Partition function of an Ising antiferromagnet on a 3×3 cylinder

Spins σ = ±1 on sites a to i have H = −ΣJσσ′ over 15 bonds.
J = −1: ab, ag, bc, be, cf, ci, ef, eh, fi, gh, hi
J = −2: ad, bh, de, dg
Bound ln Z at kT = 3.

Bounds are rounded outwards (lower ones down, upper ones up), and the gaps between them come from the printed numbers.

As a trial state, keep only the tree ad, bc, bh, de, dg, ef, fi, hi. Correlations multiply along it, with t₁ = tanh(1/3) = 0.3215 and t₂ = tanh(2/3) = 0.5828, so the other bonds' J⟨σσ⟩ are: ab via defih, −t₁³t₂³; ag via d, −t₂²; be via hif, −t₁³t₂; cf via bhi, −t₁³t₂; ci via bh, t₁²t₂; eh via fi, t₁³; gh via defi, t₁³t₂². Gibbs–Bogoliubov adds (−t₂² + t₁³ + t₁²t₂ − 2t₁³t₂ + t₁³t₂² − t₁³t₂³)/T to 9 ln 2 + 4 ln cosh(2/3) + 4 ln cosh(1/3), so ln Z ≥ 7.193. Retuning the tree's correlations gives 7.217, with ad moving most, to −0.46.

If a random tree contains each bond with probability ρ, then H is the mean of tree models with couplings J/ρ, and convexity bounds ln Z from above. With the two trees
ab, ag, be, cf, de, eh, fi, hi
ad, bc, bh, ci, de, dg, ef, gh
equally likely, ln Z ≤ 9 ln 2 + (13/2) ln cosh(2/3) + (3/2) ln cosh(4/3) ≤ 8.649. Weighting all spanning trees by Π|J| makes ρ = |J| times the effective resistance: it runs from about 0.38 on be to 23/33 on de. The unrounded values give 8.600.

Any n sites can hold Σρ ≤ n − 1, and within that limit the best ρ evens out |J|/ρ. Taking the densest part each time, and then contracting it, gives the bonds among a, b, d, e, g, h, with Σ|J| = 13 for five tree bonds; then the rest, with Σ|J| = 6 for three tree bonds. So ln Z ≤ 9 ln 2 + 5 ln cosh(13/15) + 3 ln cosh(2/3) ≤ 8.542, whatever the signs.

Splitting Z by the relative signs of some spins merges them into one, which feels the sum of their fields. Each line bounds one branch's ln Z with its own best ρ, after any constant ΣJσσ′/T among the merged spins.
a = g: field −b − 4d − h; −1/3 + 8 ln 2 + ln cosh(4/3) + 3 ln cosh(8/9) + 3 ln cosh(2/3) ≤ 7.598
a = −g: field −b + h; 1/3 + 8 ln 2 + 7 ln cosh(2/3) ≤ 7.331
a = g = e: field −2b − 6d − f − 2h; −1/3 + 7 ln 2 + ln cosh(2) + 2 ln cosh(1) + 3 ln cosh(2/3) ≤ 7.334
a = g = −e: field −2d + f; −1/3 + 7 ln 2 + 2 ln cosh(2/3) + 3 ln cosh(5/9) + ln cosh(1/3) ≤ 5.430
a = −g = e: field −2b − 2d − f; 1/3 + 7 ln 2 + 6 ln cosh(2/3) ≤ 6.431
a = −g = −e: field 2d + f + 2h; 1/3 + 7 ln 2 + 6 ln cosh(2/3) ≤ 6.431
a = g = e = b: field −c − 6d − f − 4h; −1 + 6 ln 2 + ln cosh(2) + ln cosh(4/3) + 3 ln cosh(2/3) ≤ 5.814
a = g = e = −b: field c − 6d − f; 1/3 + 6 ln 2 + ln cosh(2) + 3 ln cosh(5/9) + ln cosh(1/3) ≤ 6.313
a = g = −e = b: field −c − 2d + f − 2h; −1/3 + 6 ln 2 + 5 ln cosh(2/3) ≤ 4.863
a = g = −e = −b: field c − 2d + f + 2h; −1/3 + 6 ln 2 + 5 ln cosh(2/3) ≤ 4.863
a = −g = e = b: field −c − 2d − f − 2h; −1/3 + 6 ln 2 + 5 ln cosh(2/3) ≤ 4.863
a = −g = e = −b: field c − 2d − f + 2h; 1 + 6 ln 2 + 5 ln cosh(2/3) ≤ 6.197
a = −g = −e = b: field −c + 2d + f; 1/3 + 6 ln 2 + ln cosh(2/3) + 3 ln cosh(5/9) + ln cosh(1/3) ≤ 5.196
a = −g = −e = −b: field c + 2d + f + 4h; 1/3 + 6 ln 2 + ln cosh(4/3) + 4 ln cosh(2/3) ≤ 6.030
The table sums Z over these branches and those of further splits, giving each its own retuned tree for the lower bound. The spins are picked greedily for the upper bound, in an untimed search. Gaps are relative to ln Z − 9 ln 2, which by enumeration is 1.260.
spins merged | ln Z ≥ | ln Z ≤ | gap | time
ag | 7.308 | 8.167 | 68% | 0.09 s
age | 7.336 | 8.007 | 53% | 0.1 s
ageb | 7.419 | 7.768 | 28% | 0.2 s
agebi | 7.489 | 7.584 | 7.5% | 0.1 s
agebic | 7.498 | 7.499 | 0.079% | 0.05 s

Of three rings of 3 bonds, all are frustrated; of six rings of 4 bonds, none is frustrated. Enumeration gives the levels −11 (×10), −9 (×20), −7 (×36), −5 (×52), … and ln Z = 7.498. Bethe's choice ρ = 1 gives 7.668, which the bounds already show to be too high. At other temperatures, without branching, ln Z is bounded as follows.
T | tree ≥ | exact | reweighted ≤
12 | 6.30 | 6.33 | 6.40
6 | 6.49 | 6.58 | 6.86
3/2 | 9.68 | 10.29 | 13.72
3/4 | 16.31 | 17.12 | 26.05